Staging in an intercalation compound, with V₂, V₃, V₄, V₅, W and μ

Each gallery of an infinite layered host is empty or full, n = 0 or 1, and full galleries must be at least 2 apart. The energy is the sum over i of w = V₂nᵢ₋₂nᵢ + V₃nᵢ₋₃nᵢ + V₄nᵢ₋₄nᵢ + V₅nᵢ₋₅nᵢ + Wnᵢ₋₄nᵢ₋₂nᵢ − μnᵢ. Bound the least energy per gallery, E₀, over all sequences, for (V₂, V₃, V₄, V₅, W, μ) = (4, 3, 2, 2, −2, 5), (4, 9, 8, −2, −2, 8) and (3, 9, 3, 4, −2, 25).

A sequence is a walk v → v′ on 13 states, the last five symbols, and w(x) is the cost of appending x, with × if that is forbidden. For any function u, u(v′) − u(v) telescopes, so E₀ ≥ min [w + u(v′) − u(v)] over all steps. Any cycle's mean cost is an upper bound, and the best u reaches the minimum mean cycle.

For (4, 3, 2, 2, −2, 5), no step is cheaper than appending 1 to 00000, so E₀ ≥ −5. Let fₖ(v) = min [w + fₖ₋₁(v′)], with f₀ = 0, be the least cost of k steps from v.

v | w(0) | w(1) | f₁ | f₂ | f₃ | f₄ | f₅
00000 | 0 | −5 | −5 | −5 | −6 | −7 | −8
00001 | 0 | × | 0 | −1 | −2 | −3 | −3
00010 | 0 | −1 | −1 | −2 | −3 | −3 | −5
00100 | 0 | −2 | −2 | −3 | −3 | −5 | −5
00101 | 0 | × | 0 | −1 | −1 | −3 | −3
01000 | 0 | −3 | −3 | −3 | −5 | −5 | −6
01001 | 0 | × | 0 | 0 | −2 | −3 | −3
01010 | 0 | −1 | −1 | −1 | −3 | −3 | −5
10000 | 0 | −3 | −3 | −5 | −5 | −6 | −7
10001 | 0 | × | 0 | −1 | −2 | −3 | −3
10010 | 0 | 1 | 0 | −2 | −3 | −3 | −5
10100 | 0 | 0 | 0 | −3 | −3 | −5 | −5
10101 | 0 | × | 0 | −1 | −1 | −3 | −3

Cutting the walk into free pieces of k steps gives E₀ ≥ min fₖ/k = −5, −5/2, −2, −7/4, −8/5. Karp's algorithm finds the cycle (000001), which gives E₀ ≤ −5/6, leaving gaps of 403%, 161%, 113%, 89%, 74%. Gaps are relative to the full range of the energy per gallery, from the minimum to the maximum mean cycle, 31/30. Take u = min [fₖ + (5/6)k] over k = 0 to 5. Then no excess Δ = w + u(v′) − u(v) + 5/6 is negative:

v | u | Δ(0) | Δ(1)
00000 | −25/6 | 5/6 | 0
00001 | 0 | 0 | ×
00010 | −5/6 | 0 | 2/3
00100 | −5/3 | 0 | 1/2
00101 | 0 | 0 | ×
01000 | −5/2 | 0 | 1/3
01001 | 0 | 0 | ×
01010 | −5/6 | 0 | 2/3
10000 | −10/3 | 0 | 7/6
10001 | 0 | 0 | ×
10010 | −5/6 | 0 | 8/3
10100 | −5/3 | 0 | 5/2
10101 | 0 | 0 | ×

Δ vanishes along 00001 → 00010 → 00100 → 01000 → 10000 → 00000 → 00001, which repeats (000001), which is stage 6, so E₀ = −μ/6 = −5/6. No other cycle ties. A cheapest fault, …(000001) 0001000001 (000001)…, pays 1/3 on 01000 → 10001. Now vary μ alone. As E₀ is concave, certificates at the crossings and limits (not shown) prove the whole table.

a ground state | E₀ | range
(0) | 0 | μ ≤ 0
(000001) | −μ/6 | 0 ≤ μ ≤ 6
(01) | (4 − μ)/2 | μ ≥ 6

For (4, 9, 8, −2, −2, 8), no step is cheaper than appending 1 to 10000, so E₀ ≥ −2 − 8 = −10.

v | w(0) | w(1) | f₁ | f₂ | f₃ | f₄
00000 | 0 | −8 | −8 | −8 | −12 | −12
00001 | 0 | × | 0 | −4 | −4 | −4
00010 | 0 | −4 | −4 | −4 | −4 | −10
00100 | 0 | 1 | 0 | 0 | −10 | −10
00101 | 0 | × | 0 | 0 | −1 | −1
01000 | 0 | 0 | 0 | −10 | −10 | −14
01001 | 0 | × | 0 | −6 | −6 | −6
01010 | 0 | 2 | 0 | −1 | −1 | −10
10000 | 0 | −10 | −10 | −10 | −14 | −14
10001 | 0 | × | 0 | −4 | −4 | −4
10010 | 0 | −6 | −6 | −6 | −6 | −10
10100 | 0 | −1 | −1 | −1 | −10 | −10
10101 | 0 | × | 0 | 0 | −1 | −1

So E₀ ≥ min fₖ/k = −10, −5, −14/3, −7/2. Karp's algorithm finds the cycle (00001), which gives E₀ ≤ −2, leaving gaps of 267%, 100%, 89%, 50%. Gaps are relative to the full range, 3. Take u = min [fₖ + 2k] over k = 0 to 4. Then no excess Δ = w + u(v′) − u(v) + 2 is negative:

v | u | Δ(0) | Δ(1)
00000 | −6 | 2 | 0
00001 | 0 | 0 | ×
00010 | −2 | 0 | 0
00100 | −4 | 0 | 5
00101 | 0 | 0 | ×
01000 | −6 | 0 | 8
01001 | −2 | 0 | ×
01010 | −2 | 0 | 6
10000 | −8 | 4 | 0
10001 | 0 | 0 | ×
10010 | −4 | 2 | 0
10100 | −4 | 0 | 3
10101 | 0 | 0 | ×

Δ vanishes along 00001 → 00010 → 00100 → 01000 → 10000 → 00001, which repeats (00001), which is stage 5, so E₀ = (V₅ − μ)/5 = −2. Other cycles, such as (0000101), have no excess either. In all, 9 steps on 8 states lie on such cycles. The largest eigenvalue of their adjacency matrix is the root 1.1237 of x⁵ + x⁴ − x² − x − 1, whose logarithm, 0.117, is the residual entropy per gallery. Now vary μ alone.

a ground state | E₀ | range
(0) | 0 | μ ≤ −2
(00001) | (−2 − μ)/5 | −2 ≤ μ ≤ 8
(0000101) | (2 − 2μ)/7 | 8 ≤ μ ≤ 53/4
(00101) | (9 − 2μ)/5 | 53/4 ≤ μ ≤ 32
(01) | (10 − μ)/2 | μ ≥ 32

For (3, 9, 3, 4, −2, 25), no step is cheaper than appending 1 to 00000, so E₀ ≥ −25.

v | w(0) | w(1) | f₁ | f₂ | f₃ | f₄
00000 | 0 | −25 | −25 | −25 | −47 | −47
00001 | 0 | × | 0 | −22 | −22 | −43
00010 | 0 | −22 | −22 | −22 | −43 | −43
00100 | 0 | −16 | −16 | −22 | −34 | −44
00101 | 0 | × | 0 | −21 | −21 | −42
01000 | 0 | −22 | −22 | −22 | −44 | −44
01001 | 0 | × | 0 | −18 | −18 | −39
01010 | 0 | −21 | −21 | −21 | −42 | −42
10000 | 0 | −21 | −21 | −25 | −43 | −47
10001 | 0 | × | 0 | −22 | −22 | −43
10010 | 0 | −18 | −18 | −18 | −39 | −39
10100 | 0 | −12 | −12 | −22 | −30 | −44
10101 | 0 | × | 0 | −21 | −21 | −42

So E₀ ≥ min fₖ/k = −25, −25/2, −47/3, −47/4. Karp's algorithm finds the cycle (01), which gives E₀ ≤ −21/2, leaving gaps of 138%, 19%, 49%, 12%. Gaps are relative to the full range, 21/2. Take u = min [fₖ + (21/2)k] over k = 0 to 4. Then no excess Δ = w + u(v′) − u(v) + 21/2 is negative:

v | u | Δ(0) | Δ(1)
00000 | −31/2 | 21/2 | 0
00001 | −1 | 0 | ×
00010 | −23/2 | 33/2 | 0
00100 | −11/2 | 7/2 | 0
00101 | 0 | 0 | ×
01000 | −25/2 | 23/2 | 0
01001 | 0 | 3 | ×
01010 | −21/2 | 19 | 0
10000 | −23/2 | 13/2 | 0
10001 | −1 | 0 | ×
10010 | −15/2 | 25/2 | 0
10100 | −2 | 0 | 1/2
10101 | 0 | 0 | ×

Δ vanishes along 10101 → 01010 → 10101, which repeats (01), which is stage 2, so E₀ = (V₂ + V₄ + W − μ)/2 = −21/2. No other cycle ties. A cheapest fault, …(01) 00010101 (01)…, pays 19 on 01010 → 10100. Now vary μ alone.

a ground state | E₀ | range
(0) | 0 | μ ≤ 0
(000001) | −μ/6 | 0 ≤ μ ≤ 9/2
(00000101) | (3 − 2μ)/8 | 9/2 ≤ μ ≤ 13/2
(01) | (4 − μ)/2 | μ ≥ 13/2